Raising a lower bound with cutting planes, one fixed square at a time: 6 electrons in 5 orbitals of the molecule C=BN with its B–N bond stretched to 2.90 Å

The molecule CH₄BN (SMILES C=BN), with its B–N bond stretched from 1.36 to 2.90 Å. Its heavy atoms lie along z. Bond lengths in Å: C–B 1.39. We keep 6 electrons in 5 atom-centred combinations of RHF/cc-pVDZ orbitals, and freeze the other 16. They are 1 = sp(B→N), 2 = sp(N→B), 3 = px(C), 4 = px(B), 5 = py(N).

Let a_p and b_p remove an up and a down electron from orbital p, and E_pq = a_p†a_q + b_p†b_q. Then H = Σ h_pq E_pq + ½ Σ (pq|rs) (E_pq E_rs − δ_qr E_ps) is defined by these rounded integrals, with h_pq = h_qp and (pq|rs) = (qp|rs) = (rs|pq). Any others are set to zero. That can drop small repulsion integrals, apart from their mean field, which we add to h. With that and the rounding, this H is only a model of the active space. Energies are in millihartree.
h11 = −1721, h22 = −2228, h33 = −1303, h44 = −1482, h55 = −2099, h12 = −16, h34 = −118
(11|11) = 544, (11|22) = 263, (11|33) = 250, (11|44) = 438, (11|55) = 227, (22|22) = 670, (22|33) = 134, (22|44) = 196, (22|55) = 581, (33|33) = 606, (33|44) = 312, (33|55) = 121, (44|44) = 496, (44|55) = 173, (55|55) = 642
(12|12) = 7, (13|13) = 3, (14|14) = 47, (25|25) = 38, (34|34) = 7
(11|12) = −18, (11|34) = −15, (22|12) = −19, (22|34) = −5, (33|12) = −8, (33|34) = −11, (44|12) = −18, (44|34) = −4, (55|12) = −15, (55|34) = −4
(13|14) = −8

E₀ is the lowest energy of this finite-basis H for 6 electrons with total spin 0. ⟨H⟩ is linear in the moments γ_pq = ⟨E_pq⟩ and Γ(pq|rs) = ⟨E_pq E_rs⟩ − δ_qr γ_ps, the spin-free one- and two-electron reduced density matrices (RDMs). As H is real, we can take the state to be real, with γ_pq = γ_qp and Γ(pq|rs) = Γ(rs|pq) = Γ(qp|sr). Minimizing ⟨H⟩ over all values of the moments that meet a chosen set of necessary conditions is a semidefinite program, and gives a lower bound (the variational 2-RDM method, or bootstrap).

Our operators are the excitations E_pq, the triplet excitations M_pq = √6 b_p†a_q, the singlet pairs S_pq = b_q a_p + b_p a_q, the triplet pairs T_pq = √6 a_q a_p, the hole pairs S† and T†, and c_p = √2 a_p and c†. The square roots only clear fractions. Averaging a state over all directions of its spin leaves γ and Γ unchanged, so we always do so, for trial states too. Then γ and Γ determine the averages of our operators' products, through ⟨a_p†a_q⟩ = γ_pq/2, ⟨a_p†b_r†b_s a_q⟩ = [2Γ(pq|rs) + Γ(ps|rq)]/6 and ⟨a_p†a_r†a_s a_q⟩ = [Γ(pq|rs) − Γ(ps|rq)]/6, and the same with a and b exchanged.

The N-representability conditions that we impose are:
- Sum rules, two for the number of electrons and one for the total spin: Σ γ_pp = 6, Σ_r Γ(pq|rr) = 5γ_pq and Σ_r Γ(pr|rq) = −γ_pq.
- The square O†O has ⟨O†O⟩ ≥ 0 for every real combination O of the operators in a chosen basis, so that their moment matrix ⟨A†B⟩ is positive semidefinite. It has a block for each type of operator, and the constant 1 counts as type E. Complete blocks give the P (S, T), Q (S†, T†) and G (E, M) conditions.

For a cubic operator O, the three-body terms cancel in the anticommutator {O†, O} = O†O + OO†, which we take as its square. So ⟨{O†, O}⟩ ≥ 0 is one more condition on the same moments (Erdahl). Cubic operators in the basis get blocks of their own, with entries ⟨{A†, B}⟩. The blocks Ec and Ma hold the products E_pq c_r (spin 1/2) and M_pq a_r (spin 3/2), and if complete they give the T2 condition. Sc and Ta hold S_pq c_r (spin 1/2) and T_pq a_r (spin 3/2), and give T1. Not all are independent, as S_pq c_r + S_qr c_p + S_rp c_q = 0.

This H is small enough to diagonalize, so we do that first. To make a trial state, we take the main kets of the exact lowest state, and optimize and round their amplitudes. This trial state, which we don't normalize, gives an upper bound. In its kets, pq creates the singlet pair a_p†b_q† + a_q†b_p†, and pp creates a_p†b_p†.
ψ = 200|12 34 55⟩ + 157|12 33 55⟩ + 103|12 44 55⟩ + 102|22 34 55⟩ + 72|22 33 55⟩ + 65|11 34 55⟩ + 65|22 44 55⟩ + 59|11 33 55⟩ + 34|11 44 55⟩ + 25|14 23 55⟩ − 5|11 22 33⟩ − 5|11 22 34⟩ − 3|33 44 55⟩
Its energy is U ≈ −6834.702, and its correlation energy, counted from the determinant of its most occupied natural orbitals, is 92. The orbitals hold 0.93, 1.07, 1.12, 0.88 and 2.00 electrons. By the gap we mean U minus the lower bound, and by a gain or loss a rise or fall of the lower bound. We also use E₀ to judge our progress and decide when to stop.

We start with every linear and quadratic operator in the basis. The bound is then −6837.577.

Instead of enlarging the basis, we now add cutting planes: single conditions ⟨{O†, O}⟩ ≥ 0, in which O has up to 4 terms with fixed coefficients. The most violated cut on a few operators is the lowest eigenvector of their moment matrix at the minimizer. We also try 1 − θ times that matrix plus θ times the trial state's, which favours an O that nearly annihilates ψ. The eigenvectors are scaled and rounded to integers.

If the square averages to −v at the minimizer and to s in ψ, then moving the minimizer a fraction v/(v + s) of the way to ψ satisfies the cut. So its gain has the ceiling gap × v/(v + s). At each step we search the cubic operators for small sets that give a violated cut, and shortlist up to ten by cheap estimates that use ψ. We make their cuts for θ = 0, 0.5, 0.8 and 0.95, and discard any that the minimizer satisfies. We try the rest by solving again, and keep the best. Those that we show or work through are picked afterwards: the winner, and a random sample that favours cuts from the same set. Choices are made before rounding, and ties or very near ties are broken arbitrarily. Gains, losses and computed bounds follow from the rounded gaps, so a very small gain or loss shows as zero. Moments, matrix entries, weights and other diagnostics are each rounded from unrounded values, so they can disagree in the last digits, or show as zero when small. Numbers are computed in floating point unless they are called proved. Proved bounds are rounded outwards, and the windows between them come from the printed numbers, as do percentages. By the minimizer we mean the optimal moments, taken near their analytic centre if they aren't unique.

The dual solution is a certificate: it writes ⟨H⟩ as the bound plus nonnegative terms, such as weighted squares. A term's slack is its value in ψ, so the slacks add up to the gap and show where the bound, or ψ, falls short. In a tight certificate, an operator's square can therefore have a large weight only if the operator nearly annihilates ψ. A certificate's split into squares isn't unique, so squares that we quote in different places can come from different splits.

Step 1. The gap is 2.875. We try 19 cuts, and show 7.
Terms with most slack, taking at most one from each block: the square of E14 + 0.97 E23 − 0.41 E32 − 0.39 E24 + … with weight 8.8 has 0.8; the square of M21 − 0.48 M44 − 0.36 M33 + 0.29 M34 + … with weight 25 has 0.37; the square of S14 − 0.57 S13 − 0.51 S24 + 0.47 S23 with weight 19 has 0.32.
The minimizer has Γ(14|41) = −0.536 (−0.505 in ψ; coefficient 47 in ⟨H⟩, counting every term with this moment). For A = S14c3, B = S13c4 and C = S44c2,
⟨{A†, A}⟩ = 4 − 2γ11 − 2γ33 − 2γ44 + Γ(11|33) + 2Γ(11|44) + 2Γ(14|41) + Γ(33|44) = 0.408
⟨{A†, B}⟩ = −2 + γ11 + γ33 + γ44 − Γ(11|33) − Γ(11|44) − Γ(13|31) − Γ(14|41) + Γ(34|43) = 0.673, ⟨{B†, B}⟩ = 4 − 2γ11 − 2γ33 − 2γ44 + 2Γ(11|33) + Γ(11|44) + 2Γ(13|31) + Γ(33|44) = 0.955
⟨{A†, C}⟩ = 2Γ(14|32) = −0.67, ⟨{B†, C}⟩ = −2Γ(12|34) − 2Γ(14|32) = −0.83, ⟨{C†, C}⟩ = 8 − 4γ22 − 8γ44 + 4Γ(22|44) + 4Γ(44|44) = 1.34
In ψ, these entries are 0.4653; 0.641, 0.904; −0.644, −0.79, 1.34.
θ | O | ⟨{O†, O}⟩ | in ψ | ceiling | gain
0 | 6A − 3B + C | −2.7 | 0.16 | 2.71 | 1.129
0.8 | 7A − 4B + C | −3.8 | 0.01 | 2.87 | 1.088
0.8 | 5 E14c3 − 3 E13c4 + E23c3 | −1.9 | 0.03 | 2.83 | 0.967
0.5 | 5 E23c4 − 3 E24c3 + E14c4 | −1.8 | 0.03 | 2.83 | 0.623
0.8 | 6 M43a4 − 3 M12a4 + 2 M11a3 | −2.7 | 0.02 | 2.85 | 1.038
0.5 | 7 S14c2 + 6 S11c3 | −2.9 | 1.7 | 1.81 | 0.372
0.95 | 7 S14c3 − 5 S13c4 | −3.3 | 0.54 | 2.47 | 0.485
We keep the square of 6 S14c3 − 3 S13c4 + S44c2. To see why S14c3 and S13c4 go together, note that (S14c3)†|12 34 55⟩ = (S13c4)†|12 34 55⟩ and (S14c3)†|14 23 55⟩ = −2 (S13c4)†|12 34 55⟩. In ψ, |12 34 55⟩ and |14 23 55⟩ have amplitudes 200 and 25, so they cancel in the adjoint of S14c3 − 0.75 S13c4. Its square averages to 0.013 in ψ, against 0.47 for S14c3 alone.

Step 2. The gap is 1.746. We try 16 cuts, and show 6.
Terms with most slack: the square of M21 + 0.5 M34 − 0.45 M44 − 0.39 M33 + … with weight 12 has 0.39; the square of E44 + 0.93 E11 − 0.93 E33 − 0.78 + … with weight 55 has 0.30.
The minimizer has Γ(11|34) = 0.864 (0.855 in ψ; coefficient −30 in ⟨H⟩) and γ34 = 0.912 (0.917 in ψ; coefficient −236 in ⟨H⟩). For A = M31a2 and B = M41a2,
⟨{A†, A}⟩ = 3γ33 + Γ(11|22) − 2Γ(11|33) − Γ(12|21) − Γ(13|31) − 2Γ(22|33) − Γ(23|32) = 0.004
⟨{A†, B}⟩ = 3γ34 − 2Γ(11|34) − Γ(13|41) − 2Γ(22|34) − Γ(23|42) = −0.0255, ⟨{B†, B}⟩ = 3γ44 + Γ(11|22) − 2Γ(11|44) − Γ(12|21) − Γ(14|41) − 2Γ(22|44) − Γ(24|42) = 0.011
In ψ, these entries are 0.0008; −0.0006, 0.0014.
θ | O | ⟨{O†, O}⟩ | in ψ | ceiling | gain
0 | A + B | −0.036 | 0.0010 | 1.70 | 0.140
0.8 | 3 S11c2 + 2 S22c1 | −0.31 | 0.034 | 1.57 | 0.094
0.95 | 27 S11c2 + 17 S22c1 − 2 S14c3 − S44c2 | −30 | 2.7 | 1.60 | 0.139
0.95 | S11c2 + S22c1 | −0.041 | 0.0052 | 1.55 | 0.065
0.8 | 14 S33c4 − 14 S44c3 + 2 S11c3 − S12c4 | −9.3 | 0.21 | 1.71 | 0.327
0.95 | S33c4 − S44c3 | −0.039 | 0.0006 | 1.72 | 0.229
We keep the square of 14 S33c4 − 14 S44c3 + 2 S11c3 − S12c4.

Step 3. The gap is 1.419. We try 19 cuts, and show 6.
Slack in each block or other part of the certificate, leaving out any that rounds to zero: E 0.54, M 0.11, S 0.10, S† 0.23, T† 0.29, cuts 0.15.
The minimizer has Γ(24|42) = −0.40 (−0.36 in ψ; coefficient 0 in ⟨H⟩). For A = E23c4 and B = E24c3,
⟨{A†, A}⟩ = 2γ22 − Γ(22|44) + 2Γ(23|32) + Γ(33|44) = 0.504
⟨{A†, B}⟩ = −γ22 − Γ(23|32) − Γ(24|42) + Γ(34|43) = 0.665, ⟨{B†, B}⟩ = 2γ22 − Γ(22|33) + 2Γ(24|42) + Γ(33|44) = 0.843
In ψ, these entries are 0.4655; 0.6407, 0.904.
θ | O | ⟨{O†, O}⟩ | in ψ | ceiling | gain
0 | 4A − 3B | −0.31 | 0.21 | 0.85 | 0.122
0.95 | 7A − 5B | −0.78 | 0.56 | 0.83 | 0.096
0.5 | 16 E23c4 − 10 E24c3 + 4 E14c4 − E41c4 | −7.7 | 1.3 | 1.21 | 0.224
0 | 9 E23c4 − 7 E24c3 − E41c4 | −2.2 | 2.4 | 0.68 | 0.131
0.8 | 14 M21a2 + 10 M23a4 − 3 M31a3 + 2 M32a4 | −7.7 | 0.09 | 1.40 | 0.201
0.5 | 6 S11c2 − 6 S14c3 + 3 S13c4 − S44c2 | −2.2 | 0.20 | 1.30 | 0.137
We keep the square of 16 E23c4 − 10 E24c3 + 4 E14c4 − E41c4. Note that (E23c4)†|12 34 55⟩ = (E24c3)†|12 34 55⟩ and (E23c4)†|14 23 55⟩ = −2 (E24c3)†|12 34 55⟩. In ψ, |12 34 55⟩ and |14 23 55⟩ have amplitudes 200 and 25, so they cancel in the adjoint of E23c4 − 0.75 E24c3. Its square averages to 0.013 in ψ, against 0.47 for E23c4 alone.

Step 4. The gap is 1.195. We try 17 cuts, and show 4.
The minimizer has Γ(33|33) = 0.4499 (0.4524 in ψ) and Γ(34|44) = 0.3680 (0.3702 in ψ; coefficient −8 in ⟨H⟩). For A = S33c4 and B = S44c3,
⟨{A†, A}⟩ = 8 − 8γ33 − 4γ44 + 4Γ(33|33) + 4Γ(33|44) = −0.0014
⟨{A†, B}⟩ = 4γ34 − 4Γ(33|34) − 4Γ(34|44) = 0.0054, ⟨{B†, B}⟩ = 8 − 4γ33 − 8γ44 + 4Γ(33|44) + 4Γ(44|44) = 0.011
In ψ, these entries are 0.00028; 0, 0.0003.
θ | O | ⟨{O†, O}⟩ | in ψ | ceiling | gain
0 | 2A − B | −0.016 | 0.0014 | 1.10 | 0.089
0.95 | S33c4 | −0.0014 | 0.00028 | 1.00 | 0.013
0.95 | 40 S33c4 − S13c2 | −6.6 | 0.67 | 1.08 | 0.055
0.8 | 11 S14c3 − 7 S13c4 + S33c2 | −0.89 | 0.38 | 0.84 | 0.044
We keep the square of 2 S33c4 − S44c3.

Step 5. The gap is 1.106. We try 25 cuts, and show 9.
Terms with most slack: the square of E44 + 0.97 E11 + 0.27 E21 − 1.91 + … with weight 157 has 0.30; the square of S23† + 0.66 S24† + 0.66 S14† + 0.65 S13† with weight 5.9 has 0.09.
The minimizer has Γ(13|24) = 0.05 (0.01 in ψ; coefficient 0 in ⟨H⟩) and Γ(33|33) = 0.4493 (0.4524 in ψ). For A = S33c4, B = S13c2 and C = S22c4,
⟨{A†, A}⟩ = 8 − 8γ33 − 4γ44 + 4Γ(33|33) + 4Γ(33|44) = 0.0008
⟨{A†, B}⟩ = 2Γ(13|24) = 0.095, ⟨{B†, B}⟩ = 4 − 2γ11 − 2γ22 − 2γ33 + Γ(11|22) + 2Γ(11|33) + 2Γ(13|31) + Γ(22|33) = 1.06
⟨{A†, C}⟩ = 4Γ(23|23) = −0.048, ⟨{B†, C}⟩ = −2Γ(12|34) − 2Γ(14|32) = −0.797, ⟨{C†, C}⟩ = 8 − 8γ22 − 4γ44 + 4Γ(22|22) + 4Γ(22|44) = 0.73
In ψ, these entries are 0.00028; 0.0105, 1.066; −0.0061, −0.79, 0.70.
θ | O | ⟨{O†, O}⟩ | in ψ | ceiling | gain
0 | 14A − 3B − 2C | −2.2 | 2.4 | 0.53 | 0.022
0.5 | 23A − 3B − 2C | −5.4 | 2.2 | 0.79 | 0.038
0.8 | 40A − 3B − 2C | −11 | 1.8 | 0.95 | 0.048
0.95 | 40A − B − C | −2.3 | 0.28 | 0.99 | 0.012
0.8 | 40 M23a4 − 26 M13a4 + M41a4 | −19 | 1.8 | 1.01 | 0.043
0.95 | 10 M23a4 − 7 M13a4 | −0.59 | 0.031 | 1.05 | 0.008
0.5 | 28 S33c4 + S12c3 | −5.2 | 2.5 | 0.75 | 0.028
0.8 | 30 S33c4 − S13c2 | −3.9 | 0.69 | 0.94 | 0.040
0.8 | 31 S14c3 − 19 S13c4 + 4 S33c2 + 2 S24c3 | −6.8 | 0.07 | 1.09 | 0.062
We keep the square of 31 S14c3 − 19 S13c4 + 4 S33c2 + 2 S24c3.

Step 6. The gap is 1.044. We try 20 cuts, and show 7.
The minimizer has Γ(13|24) = 0.05 (0.01 in ψ; coefficient 0 in ⟨H⟩) and Γ(33|33) = 0.447 (0.452 in ψ). For A = S33c4, B = S13c2 and C = S22c4,
⟨{A†, A}⟩ = 8 − 8γ33 − 4γ44 + 4Γ(33|33) + 4Γ(33|44) = 0.0005
⟨{A†, B}⟩ = 2Γ(13|24) = 0.097, ⟨{B†, B}⟩ = 4 − 2γ11 − 2γ22 − 2γ33 + Γ(11|22) + 2Γ(11|33) + 2Γ(13|31) + Γ(22|33) = 1.11
⟨{A†, C}⟩ = 4Γ(23|23) = −0.046, ⟨{B†, C}⟩ = −2Γ(12|34) − 2Γ(14|32) = −0.82, ⟨{C†, C}⟩ = 8 − 8γ22 − 4γ44 + 4Γ(22|22) + 4Γ(22|44) = 0.74
In ψ, these entries are 0.00028; 0.0105, 1.066; −0.0061, −0.79, 0.70.
θ | O | ⟨{O†, O}⟩ | in ψ | ceiling | gain
0 | 14A − 3B − 2C | −2.4 | 2.4 | 0.52 | 0.020
0.5 | 7A − B − C | −0.48 | 0.14 | 0.81 | 0.047
0.8 | 13A − B − C | −1.0 | 0.12 | 0.93 | 0.055
0.95 | 40A − B − C | −3.1 | 0.28 | 0.96 | 0.017
0 | 2 M23a4 − M21a2 | −0.028 | 0.023 | 0.57 | 0.016
0 | 10 S33c4 − S13c2 | −0.78 | 0.88 | 0.49 | 0.016
0 | 13 S14c3 − 12 S44c1 + 11 S33c1 + 4 S44c2 | −8.9 | 3.6 | 0.74 | 0.048
We keep the square of 13 S33c4 − S13c2 − S22c4.

Step 7. The gap is 0.989. We try 14 cuts, and show 5.
The minimizer has Γ(12|33) = 0.791 (0.809 in ψ; coefficient −16 in ⟨H⟩). For A = M13a4 and B = M23a4,
⟨{A†, A}⟩ = 3γ11 − 2Γ(11|33) − 2Γ(11|44) − Γ(13|31) − Γ(14|41) + Γ(33|44) − Γ(34|43) = 0.0015
⟨{A†, B}⟩ = 3γ12 − 2Γ(12|33) − 2Γ(12|44) − Γ(13|32) − Γ(14|42) = 0.011, ⟨{B†, B}⟩ = 3γ22 − 2Γ(22|33) − 2Γ(22|44) − Γ(23|32) − Γ(24|42) + Γ(33|44) − Γ(34|43) = 0.003
In ψ, these entries are 0.0002; 0, 0.0002.
θ | O | ⟨{O†, O}⟩ | in ψ | ceiling | gain
0 | A − B | −0.018 | 0.0004 | 0.97 | 0.021
0.95 | 8 M43a4 + 6 M21a3 + 4 M12a3 − M22a4 | −1.0 | 0.57 | 0.63 | 0.019
0.8 | 29 M21a2 − 5 M31a3 − 3 M42a3 + M42a4 | −4.0 | 0.09 | 0.97 | 0.011
0.95 | S11c2 + S22c1 | −0.014 | 0.0052 | 0.72 | 0.004
0.5 | 15 S14c3 − 15 S44c1 + 14 S33c1 + 4 S44c2 | −11 | 3.3 | 0.76 | 0.043
We keep the square of 15 S14c3 − 15 S44c1 + 14 S33c1 + 4 S44c2.

Step 8. The gap is 0.946. We try 14 cuts, and show 4.
Slack by part: E 0.47, M 0.07, S 0.04, S† 0.25, cuts 0.12.
The minimizer has Γ(12|33) = 0.792 (0.809 in ψ; coefficient −16 in ⟨H⟩) and Γ(22|44) = 0.962 (0.950 in ψ). For A = M13a4 and B = M23a4,
⟨{A†, A}⟩ = 3γ11 − 2Γ(11|33) − 2Γ(11|44) − Γ(13|31) − Γ(14|41) + Γ(33|44) − Γ(34|43) = 0.0006
⟨{A†, B}⟩ = 3γ12 − 2Γ(12|33) − 2Γ(12|44) − Γ(13|32) − Γ(14|42) = 0.0122, ⟨{B†, B}⟩ = 3γ22 − 2Γ(22|33) − 2Γ(22|44) − Γ(23|32) − Γ(24|42) + Γ(33|44) − Γ(34|43) = 0.003
In ψ, these entries are 0.0002; 0, 0.0002.
θ | O | ⟨{O†, O}⟩ | in ψ | ceiling | gain
0 | A − B | −0.021 | 0.0004 | 0.93 | 0.032
0.5 | 22 M21a2 + 13 M11a2 − 3 M31a3 + 2 M42a4 | −6.3 | 4.3 | 0.56 | 0.015
0.5 | 2 M31a2 + M41a2 | −0.021 | 0.0022 | 0.86 | 0.016
0 | 22 S11c2 + S55c1 | −2.5 | 1.3 | 0.62 | 0.015
We keep the square of M13a4 − M23a4.

Step 9. The gap is 0.914. We try 16 cuts, and show 7.
The minimizer has Γ(23|32) = −0.711 (−0.695 in ψ; coefficient 0 in ⟨H⟩). For A = E23c4, B = E24c3, C = E13c3 and D = E14c3,
⟨{A†, A}⟩ = 2γ22 − Γ(22|44) + 2Γ(23|32) + Γ(33|44) = 0.4322
⟨{A†, B}⟩ = −γ22 − Γ(23|32) − Γ(24|42) + Γ(34|43) = 0.6360, ⟨{B†, B}⟩ = 2γ22 − Γ(22|33) + 2Γ(24|42) + Γ(33|44) = 0.9455
⟨{A†, C}⟩ = −Γ(12|43) − Γ(13|42) = −0.2653, ⟨{B†, C}⟩ = Γ(13|42) = −0.338, ⟨{C†, C}⟩ = γ11 − Γ(11|33) + Γ(33|33) = 0.315
⟨{A†, D}⟩ = −γ12 − Γ(13|32) − Γ(14|42) = 0.0005, ⟨{B†, D}⟩ = 2γ12 − Γ(12|33) + 2Γ(14|42) = −0.028, ⟨{C†, D}⟩ = Γ(13|41) + Γ(33|34) = 0.097, ⟨{D†, D}⟩ = 2γ11 − Γ(11|33) + 2Γ(14|41) + Γ(33|44) = 0.43
In ψ, these entries are 0.46545; 0.64075, 0.9042; −0.28557, −0.3476, 0.3245; 0, −0.0216, 0.103, 0.465.
θ | O | ⟨{O†, O}⟩ | in ψ | ceiling | gain
0 | 10A − 6B + 2C − D | −0.61 | 0.22 | 0.67 | 0.017
0.5 | 13A − 8B + 3C − D | −1.0 | 0.09 | 0.84 | 0.024
0.95 | 23A − 14B + 6C − 2D | −3.0 | 0.24 | 0.85 | 0.021
0.8 | 21 M13a4 + 4 M31a4 + 4 M41a3 − M41a4 | −1.1 | 0.16 | 0.80 | 0.022
0.5 | 3 M31a2 + 2 M41a2 | −0.042 | 0.0057 | 0.80 | 0.018
0.5 | 35 S11c2 − S33c1 + S55c1 | −6.2 | 1.8 | 0.71 | 0.021
0.95 | 38 S11c2 + S55c1 | −5.7 | 1.2 | 0.76 | 0.018
We keep the square of 13 E23c4 − 8 E24c3 + 3 E13c3 − E14c3.

Step 10. The gap is 0.890. We try 16 cuts, and show 6.
The minimizer has Γ(14|23) = 0.016 (0.004 in ψ; coefficient 0 in ⟨H⟩) and Γ(22|22) = 0.244 (0.236 in ψ). For A = M21a2, B = M23a4, C = M31a3 and D = M32a4,
⟨{A†, A}⟩ = 3γ22 − Γ(11|22) − 2Γ(12|21) − 3Γ(22|22) = 0.0315
⟨{A†, B}⟩ = Γ(13|24) − Γ(14|23) = −0.0019, ⟨{B†, B}⟩ = 3γ22 − 2Γ(22|33) − 2Γ(22|44) − Γ(23|32) − Γ(24|42) + Γ(33|44) − Γ(34|43) = 0.0003
⟨{A†, C}⟩ = −Γ(22|33) − 2Γ(23|32) = 0.218, ⟨{B†, C}⟩ = Γ(13|24) + 2Γ(14|23) = 0.045, ⟨{C†, C}⟩ = 3γ33 − Γ(11|33) − 2Γ(13|31) − 3Γ(33|33) = 1.76
⟨{A†, D}⟩ = Γ(12|34) + 2Γ(14|32) = 0.083, ⟨{B†, D}⟩ = −3Γ(23|23) = 0.014, ⟨{C†, D}⟩ = Γ(12|34) − Γ(14|32) = 1.05, ⟨{D†, D}⟩ = 3γ33 − 2Γ(22|33) + Γ(22|44) − Γ(23|32) − Γ(24|42) − 2Γ(33|44) − Γ(34|43) = 1.02
In ψ, these entries are 0.02925; 0.00176, 0.00021; 0.20475, 0.0123, 1.776; 0.07254, 0.0046, 1.0392, 1.005.
θ | O | ⟨{O†, O}⟩ | in ψ | ceiling | gain
0 | 9A + 9B − 2C + D | −1.6 | 0.20 | 0.79 | 0.016
0.5 | 10A + 10B − 2C + D | −1.9 | 0.11 | 0.84 | 0.017
0.8 | 14A + 14B − 3C + 2D | −3.9 | 0.09 | 0.87 | 0.018
0.95 | 15A + 13B − 3C + 2D | −3.7 | 0.04 | 0.88 | 0.018
0.8 | 20 E14c3 − 12 E13c4 + 5 E23c3 | −0.71 | 0.14 | 0.74 | 0.001
0 | 40 S33c4 + S12c3 | −1.1 | 2.3 | 0.288 | 0.006
We keep the square of 15 M21a2 + 13 M23a4 − 3 M31a3 + 2 M32a4. Note that M21a2|14 23 55⟩ = M31a3|12 34 55⟩. These kets have amplitudes 25 and 200 in ψ, so they cancel in M21a2 − 0.12 M31a3. Its square averages to 0.0057 in ψ, against 0.029 for M21a2 alone.

Step 11. The gap is 0.872. We try 15 cuts, and show 7.
The minimizer has Γ(11|33) = 1.070 (1.061 in ψ) and Γ(22|44) = 0.961 (0.950 in ψ). For A = M31a2, B = M41a2 and C = M43a4,
⟨{A†, A}⟩ = 3γ33 + Γ(11|22) − 2Γ(11|33) − Γ(12|21) − Γ(13|31) − 2Γ(22|33) − Γ(23|32) = 0.0021
⟨{A†, B}⟩ = 3γ34 − 2Γ(11|34) − Γ(13|41) − 2Γ(22|34) − Γ(23|42) = −0.0080, ⟨{B†, B}⟩ = 3γ44 + Γ(11|22) − 2Γ(11|44) − Γ(12|21) − Γ(14|41) − 2Γ(22|44) − Γ(24|42) = 0.0094
⟨{A†, C}⟩ = 0, ⟨{B†, C}⟩ = Γ(13|24) − Γ(14|23) = 0.0077, ⟨{C†, C}⟩ = 3γ44 − Γ(33|44) − 2Γ(34|43) − 3Γ(44|44) = 0.026
In ψ, these entries are 0.0008; −0.00059, 0.0014; 0, 0.00176, 0.029.
θ | O | ⟨{O†, O}⟩ | in ψ | ceiling | gain
0 | 4A + 3B − C | −0.094 | 0.030 | 0.66 | 0.007
0.5 | 6A + 4B − C | −0.19 | 0.038 | 0.73 | 0.008
0.8 | 9A + 6B − C | −0.42 | 0.059 | 0.76 | 0.008
0.95 | 12A + 8B − C | −0.73 | 0.092 | 0.77 | 0.008
0.5 | 40 M23a4 − 26 M13a4 − M31a3 | −1.7 | 1.5 | 0.46 | 0.002
0.8 | 21 M13a4 + 4 M31a4 + 4 M41a3 + M31a3 | −0.37 | 0.23 | 0.54 | 0.001
0.8 | 38 S11c2 − S33c2 + S44c2 + S55c1 | −1.4 | 1.2 | 0.47 | 0.003
We keep the square of 9 M31a2 + 6 M41a2 − M43a4.

Steps 12 to 14, showing only what we keep:
step | gap | θ | O | ⟨{O†, O}⟩ | in ψ | ceiling | gain
12 | 0.864 | 0.5 | 15 M13a4 + 4 M31a4 + 4 M41a3 + M31a3 | −0.75 | 0.21 | 0.68 | 0.021
13 | 0.843 | 0.8 | 12 M13a4 + 7 M21a2 + 3 M31a4 + 3 M41a3 | −0.62 | 0.059 | 0.77 | 0.016
14 | 0.827 | 0.5 | 40 E23c4 − 24 E24c3 + 10 E14c4 − E41c4 | −3.8 | 1.2 | 0.63 | 0.011

With 14 cuts, the bound is −6835.518 and the gap is 0.816. We stop here, because our limited search finds no candidate that gains much, though a wider one might. These are the cuts' weights in the final certificate, and what each is now worth:
step | gain when added | weight now | loss if removed now
1 | 1.129 | 0 | 0.000
2 | 0.327 | 0.039 | 0.009
3 | 0.224 | 0 | 0.000
4 | 0.089 | 2.0 | 0.006
5 | 0.062 | 0.023 | 0.176
6 | 0.055 | 0.18 | 0.128
7 | 0.043 | 0.010 | 0.088
8 | 0.032 | 3.4 | 0.053
9 | 0.024 | 0 | 0.000
10 | 0.018 | 0.012 | 0.029
11 | 0.008 | 0.075 | 0.020
12 | 0.021 | 0.013 | 0.001
13 | 0.016 | 0.043 | 0.010
14 | 0.011 | 0.0048 | 0.011
Putting the cuts' terms into the basis instead (29 more operators), so that the solver can choose the coefficients, leaves a gap of 0.654.

Completing every cubic block would leave a gap of 0.094.

The sum-of-squares certificate for the conditions that we chose, rounded to rational numbers and verified in exact arithmetic, proves E₀ ≥ −6835.518.

With the trial state, we have proved −6835.518 ≤ E₀ ≤ −6834.702, a window of 0.816, or 0.89% of ψ's correlation energy. Our earlier diagonalization gave E₀ ≈ −6834.745, so the lower bound is off by 0.773 and the upper by 0.043.